Pair binding on a triakis tetrahedron in the repulsive Hubbard model, over a range of U

The eight sites have one orbital each, and the 18 bonds are 1–2–3–4, 1–3, 1–4, 1–5, 1–6, 1–7, 2–4, 2–5, 2–6, 2–8, 3–5, 3–7, 3–8, 4–6, 4–7 and 4–8. The Hamiltonian is H = −t Σ hᵢⱼ + U Σ nᵢ↑nᵢ↓, where hᵢⱼ = Σσ (c†ᵢσ cⱼσ + h.c.) hops along a bond. Here t = 1, so energies are in units of t.

E(N) is the lowest energy of this finite model with N electrons, and Δ = E(10) + E(8) − 2E(9) is negative when a pair binds. What is its sign throughout 0.5 ≤ U ≤ 2?

Lower bounds are rounded down, intervals where Δ's sign is proved are rounded inwards, and those that contain a change of sign outwards. Percentages come from the printed intervals.

The one-electron levels are −4.854, −0.618 (three times), 1.618 (three times) and 1.854, so nine free electrons leave an open shell, with one in the three orbitals at 1.618. Values on a grid prove nothing in between, but each E is a minimum of functions linear in U, and so is concave. It therefore lies above the chord through any two lower bounds, between their points, and below the straight line ⟨H(U)⟩ of any one trial state, whose slope is that state's number of doubly occupied sites. The lower bounds below come from verified Cholesky factorizations (the numbers of multiplets are 4900 for N = 8, 3920 for N = 9 and 3136 for N = 10; 75 s in all), and the lines from the lowest state at each point, rounded upwards.

U | E(8) ≥ | line above E(8) | E(9) ≥ | line above E(9) | E(10) ≥ | line above E(10)
0.5 | −12.3963 | −13.3865 + 1.9806U | −10.5513 | −11.7703 + 2.4381U | −8.7085 | −10.1528 + 2.8889U
0.6 | −12.1995 | −13.3734 + 1.9568U | −10.3087 | −11.7578 + 2.4155U | −8.4207 | −10.141 + 2.8675U
0.7 | −12.0050 | −13.3579 + 1.933U | −10.0682 | −11.7431 + 2.3929U | −8.1350 | −10.1274 + 2.8464U
0.8 | −11.8129 | −13.3401 + 1.9092U | −9.8301 | −11.7261 + 2.3701U | −7.8514 | −10.1118 + 2.8257U
1 | −11.4358 | −13.2974 + 1.8618U | −9.3606 | −11.6849 + 2.3244U | −7.2903 | −10.0755 + 2.7853U
1.2 | −11.0682 | −13.2455 + 1.8146U | −8.9004 | −11.6344 + 2.2785U | −6.7372 | −10.0327 + 2.7464U
1.4 | −10.7100 | −13.1844 + 1.7676U | −8.4493 | −11.5743 + 2.2322U | −6.1917 | −9.9841 + 2.709U
1.5 | −10.5344 | −13.1505 + 1.7442U | −8.2272 | −11.5406 + 2.209U | −5.9217 | −9.9578 + 2.6909U
1.6 | −10.3612 | −13.1143 + 1.7208U | −8.0075 | −11.5046 + 2.1858U | −5.6535 | −9.9303 + 2.6731U
1.65 | −10.2754 | −13.0953 + 1.7092U | −7.8985 | −11.4856 + 2.1741U | −5.5200 | −9.9162 + 2.6644U
1.8 | −10.0217 | −13.0352 + 1.6743U | −7.5750 | −11.4253 + 2.1391U | −5.1223 | −9.8722 + 2.6389U
2 | −9.6914 | −12.9474 + 1.6281U | −7.1519 | −11.3365 + 2.0924U | −4.5978 | −9.8102 + 2.6063U

The lines above E(9) from U = 1.8 and 2 meet at U ≈ 1.9015, at a height of −7.3578. The rival chord, under the mean of E(8) and E(10), is at −7.3551 there and clears both ends too, so Δ > 0 on that whole interval. Between U = 1 and 0.8, the chord under E(9) minus the line −11.68645 + 2.32355U above the mean of E(8) and E(10) goes from 0.0023 to −0.00249, which gives Δ < 0 from 1 down to 0.904. The points were chosen one at a time, each near the middle of a stretch that was still open, skipping any where Δ is numerically near 0 at both ends. Using every interval's chords and the lines from its two ends, they decide this much:

point added | proved | share of the range left open
0.5 and 2 | Δ < 0 on (0.5, 0.505); Δ > 0 on (1.961, 2) | 97%
1 | Δ < 0 on (0.5, 0.518) and (0.961, 1.02); Δ > 0 on (1.944, 2) | 91%
1.5 | Δ < 0 on (0.5, 0.518), (0.961, 1.04) and (1.488, 1.509); Δ > 0 on (1.905, 2) | 86%
1.2 | Δ < 0 on (0.5, 0.518), (0.961, 1.257) and (1.477, 1.509); Δ > 0 on (1.905, 2) | 71%
0.8 | Δ < 0 on (0.5, 0.531), (0.749, 0.894), (0.904, 1.257) and (1.477, 1.509); Δ > 0 on (1.905, 2) | 56%
1.8 | Δ < 0 on (0.5, 0.531), (0.749, 0.894), (0.904, 1.257) and (1.477, 1.514); Δ > 0 on (1.739, 2) | 45%
1.6 | Δ < 0 on (0.5, 0.531), (0.749, 0.894), (0.904, 1.257) and (1.477, 1.53); Δ > 0 on (1.723, 2) | 43%
1.4 | Δ < 0 on (0.5, 0.531), (0.749, 0.894), (0.904, 1.284) and (1.323, 1.53); Δ > 0 on (1.723, 2) | 31%
0.6 | Δ < 0 on (0.5, 0.663), (0.727, 0.894), (0.904, 1.284) and (1.323, 1.53); Δ > 0 on (1.723, 2) | 20%
1.65 | Δ < 0 on (0.5, 0.663), (0.727, 0.894), (0.904, 1.284) and (1.323, 1.53); Δ > 0 on (1.605, 2) | 13%
0.7 | Δ < 0 on (0.5, 0.894), (0.904, 1.284) and (1.323, 1.53); Δ > 0 on (1.605, 2) | 8.3%

Δ changes sign somewhere in 1.530 ≤ U ≤ 1.605. Repulsion alone thus binds a pair here: at U = 1, two copies of the cluster gain at least 0.0046 (in units of t) by holding 8 and 10 electrons instead of 9 each.